An off-centre donor in a parabolic well and a perpendicular magnetic field

The confinement has ω_z = 0.5, and B = 1 lies along z. In effective atomic units and without spin, H = ½(p + A)² + 0.125(z − 1)² − 1/r, with A = (−½y, ½x, 0). Enclose E, the lowest level with L_z = m = −1, in the 3D continuum.

Bounds, including intermediate ones, are rounded outwards (lower ones down, upper ones up), and each ε up to which W ≥ 0 is proved is rounded down. Gaps and percentages come from the printed numbers.

In this sector H = H₀ − 1/r with H₀ = ½p² + 0.125ρ² + 0.125z² − 0.25z − 0.375, where ρ² = x² + y². Its transverse frequency is 0.5. Its spectrum in the sector starts at E₀ = 2·0.5 + 0.5·0.5 − 0.5 = 0.75.

Dropping the harmonic terms leaves the Coulomb level n = 2, so E ≥ −1/8 − 0.5. By the diamagnetic inequality, 0.4(p + A)² − 1/r ≥ −0.5/0.8. The rest of H is at least 0.2118, so E ≥ −0.4132. The tangent 0.125ρ² ≥ 0.433 − 0.375/ρ² turns |m| = 1 into 0.5 and n into 1.5, so dropping the well in z, E ≥ −0.2893. Giving 0.195p² to the attraction puts its level n = 2 at −0.125/0.39. Then H₀ − 0.195p² starts at 1.25·√0.61 − 0.5 ≥ 0.4762. Together, E ≥ 0.1556. From above, the trial function r e^(−λr) with nℓ = 2p has ⟨H⟩ = 0.5λ² − 0.5λ − 0.375 + 0.9375/λ², and λ = 1.3 gives E ≤ 0.3748.

To prove E ≥ ε, show that H − ε has no negative eigenvalue. For a share t of the kinetic energy, write H − ε = [t(p² + λ²)/2 − 1/r] + W. The bracket is diagonal in the Sturmians, which are Coulomb functions with the common exponent λ and ⟨1/r⟩ = 1. Its entries are tλn − 1, with n = radial nodes + ℓ + 1, so only the first few are negative. If W ≥ 0, then W ≥ WP(PWP)⁻¹PW for any projector P (Aronszajn), and with P on a few Sturmians that leaves a finite matrix. For one function φ, with w = ⟨s, Wφ⟩ on each Sturmian s, the determinant changes sign, so that one negative eigenvalue is lifted, if ⟨φ, Wφ⟩ + Σw²/(tλn − 1) < 0. Sturmians left out of a table have w = 0.

Take t = 0.298, λ = 1.5 and ε = 0.209. Then H₀ − 0.149p² starts at 1.25·√0.702 − 0.5 ≥ 0.54731. That is at least ε + tλ²/2 = 0.54425, so W ≥ 0. For the single Sturmian φ with nℓ = 2p,
  Wφ = [2.106/r − 1.709 + 0.125ρ² + 0.125z² − 0.25z]φ.
The table has each operator's element between s and φ at λ = 1. By scaling, w is their sum with the weights −1.709/1.5 ≈ −1.13933, 0.125/1.5³ ≈ 0.0370370, 0.125/1.5³ ≈ 0.0370370 and −0.25/1.5² ≈ −0.111111, plus 2.106 for s = φ.
s (nℓ) | overlap | ρ² | z² | z | w | tλn − 1 | w²/(tλn − 1)
2p | 2 | 12 | 3 | 0 | 0.3829 | −0.106 | −1.383
3p | −1 | −18 | −9/2 | 0 | 0.3060 | 0.341 | 0.2746
3d | 0 | 0 | 0 | 3 | −0.3333 | 0.341 | 0.3258
4p | 0 | 18√10/5 | 9√10/10 | 0 | 0.5270 | 0.788 | 0.3524
4d | 0 | 0 | 0 | −√6/2 | 0.1361 | 0.788 | 0.02351
4f | 0 | −8√15/5 | 8√15/5 | 0 | 0 | 0.788 | 0
5p | 0 | −6√5/5 | −3√5/10 | 0 | −0.1242 | 1.235 | 0.01249
5f | 0 | 2√30/5 | −2√30/5 | 0 | 0 | 1.235 | 0
The last column and ⟨φ, Wφ⟩ = 0.3829 add up to −0.011 < 0. That lifts the bracket's only negative entry, so E ≥ 0.209.

A mixture φ = Σ c·s does better, at t = 0.2, λ = 2 and ε = 0.216. Then H₀ − 0.1p² starts at 1.25·√0.8 − 0.5 ≥ 0.61803. That covers ε + tλ²/2 = 0.616. With ⟨X⟩ for ⟨s, Xφ⟩ at λ = 2,
  w = ⟨s, Wφ⟩ = 1.6·n·c − 2.591⟨1⟩ + 0.125⟨ρ²⟩ + 0.125⟨z²⟩ − 0.25⟨z⟩.
s (nℓ) | c | ⟨1⟩ | ⟨ρ²⟩ | ⟨z²⟩ | ⟨z⟩ | w | tλn − 1 | w²/(tλn − 1)
2p | 20 | 23.50 | 45.75 | 11.44 | 1.500 | 9.885 | −0.2 | −488.6
3p | −7 | −20.50 | −87.00 | −21.75 | −2.250 | 6.484 | 0.2 | 210.2
3d | 2 | 3.0000 | 6.0000 | 4.5000 | 22.875 | −2.579 | 0.2 | 33.26
4p | 0 | 5.5340 | 78.266 | 19.567 | 1.4230 | −2.465 | 0.6 | 10.13
4d | 0 | −1.2247 | −7.3485 | −5.5114 | −16.840 | 5.776 | 0.6 | 55.60
4f | 0 | 0 | −29.05 | 29.05 | 3.098 | −0.7745 | 0.6 | 1.0
5p | 0 | 0 | −34.88 | −8.721 | −0.3354 | −5.366 | 1 | 28.79
5d | 0 | 0 | 3.928 | 2.946 | 4.010 | −0.1433 | 1 | 0.021
5f | 0 | 0 | 18.90 | −18.90 | −1.095 | 0.2738 | 1 | 0.075
6p | 0 | 0 | 6.212 | 1.553 | 0 | 0.9706 | 1.4 | 0.67
6d | 0 | 0 | −0.8018 | −0.6013 | 0 | −0.1754 | 1.4 | 0.022
Here Σ cw = 147.2 and the last column sums to −148.8. Their total is negative, so E ≥ 0.216.

Now P takes all Sturmians with n ≤ N. The upper bound is Rayleigh–Ritz's in the same shells, with its own λ, and both are checked in interval arithmetic.
N | functions | λ | t | lower | upper | gap/binding | seconds, given λ
2 | 1 | 1.5 | 0.298 | 0.210 | 0.38 | 0.32 | 0.01
3 | 3 | 2 | 0.2 | 0.2171 | 0.266 | 0.093 | 0.01
4 | 6 | 2.4 | 0.15 | 0.2200 | 0.236 | 0.030 | 0.01
6 | 15 | 2.4 | 0.1494 | 0.22240 | 0.22340 | 0.0019 | 0.03
8 | 28 | 2.4 | 0.1494 | 0.222577 | 0.222658 | 1.5e-4 | 0.03
11 | 55 | 3 | 0.1025 | 0.2225955 | 0.22260021 | 8.9e-6 | 0.05
15 | 105 | 3 | 0.1 | 0.222599713 | 0.222599726 | 2.5e-8 | 0.04
The binding energy obeys 0.527400274 ≤ E₀ − E ≤ 0.527400287, and relative gaps use its lower end. The earlier lower bounds fall short of the best upper one by 161% (free atom), 121% (diamagnetic inequality), 97.1% (tangent), 13% (shared kinetic energy), 2.6% (one-function projection) and 1.3% (mixture).

Keeping only the lowest angular momenta, at N = 8 and the same λ, with t searched afresh:
max ℓ | its weight in ψ at N = 15 (uncertified) | lower | upper
1 | 0.8772 | 0.206 | 0.303
2 | 0.1152 | 0.22222 | 0.2306
3 | 0.0072 | 0.222577 | 0.22314
4 | 3.0e-4 | 0.222577 | 0.222678
5 | 9.1e-6 | 0.222577 | 0.222659

At N = 8 and λ = 2.4, a small t leaves more Sturmians with tλn < 1, and a large t makes W ≥ 0 fail sooner:
t | 1/(tλ) | W ≥ 0 is proved up to ε = | lower
0.01 | 41.7 | 0.7149 | none found
0.04 | 10.4 | 0.6095 | none found
0.08 | 5.21 | 0.4685 | 0.2212
0.1494 | 2.79 | 0.222577 | 0.222577
0.29 | 1.44 | −0.2820 | −0.283

The best Ritz function's moments (uncertified), with the first trial's in brackets, are ⟨1/r⟩ ≈ 0.577 (0.650), ⟨ρ²⟩ ≈ 3.25 (3.55), ⟨z²⟩ ≈ 1.29 (0.888) and ⟨z⟩ ≈ 0.661 (0).

Other levels, bounded the same way:
sector | level | lower | upper | level − E ≥ | ≤
m = 0 | 1 | −0.16646 | −0.16644 | −0.38906 | −0.38903
m = −2 | 1 | 0.33509 | 0.33510 | 0.11249 | 0.11251
m = −3 | 1 | 0.39492 | 0.39493 | 0.17232 | 0.17234

The sector's lowest level of H + gz is concave in g, and its slope is the mean ⟨z⟩. So the chords between lower bounds at ±g and E ≤ 0.222599726 enclose that mean.
g | lower at g | lower at −g | mean ≥ | ≤
0.07 | 0.261856163 | 0.168956433 | 0.56 | 0.77
0.007 | 0.227153368 | 0.217902453 | 0.650 | 0.672
0.0008 | 0.223127377 | 0.222070174 | 0.6595 | 0.6620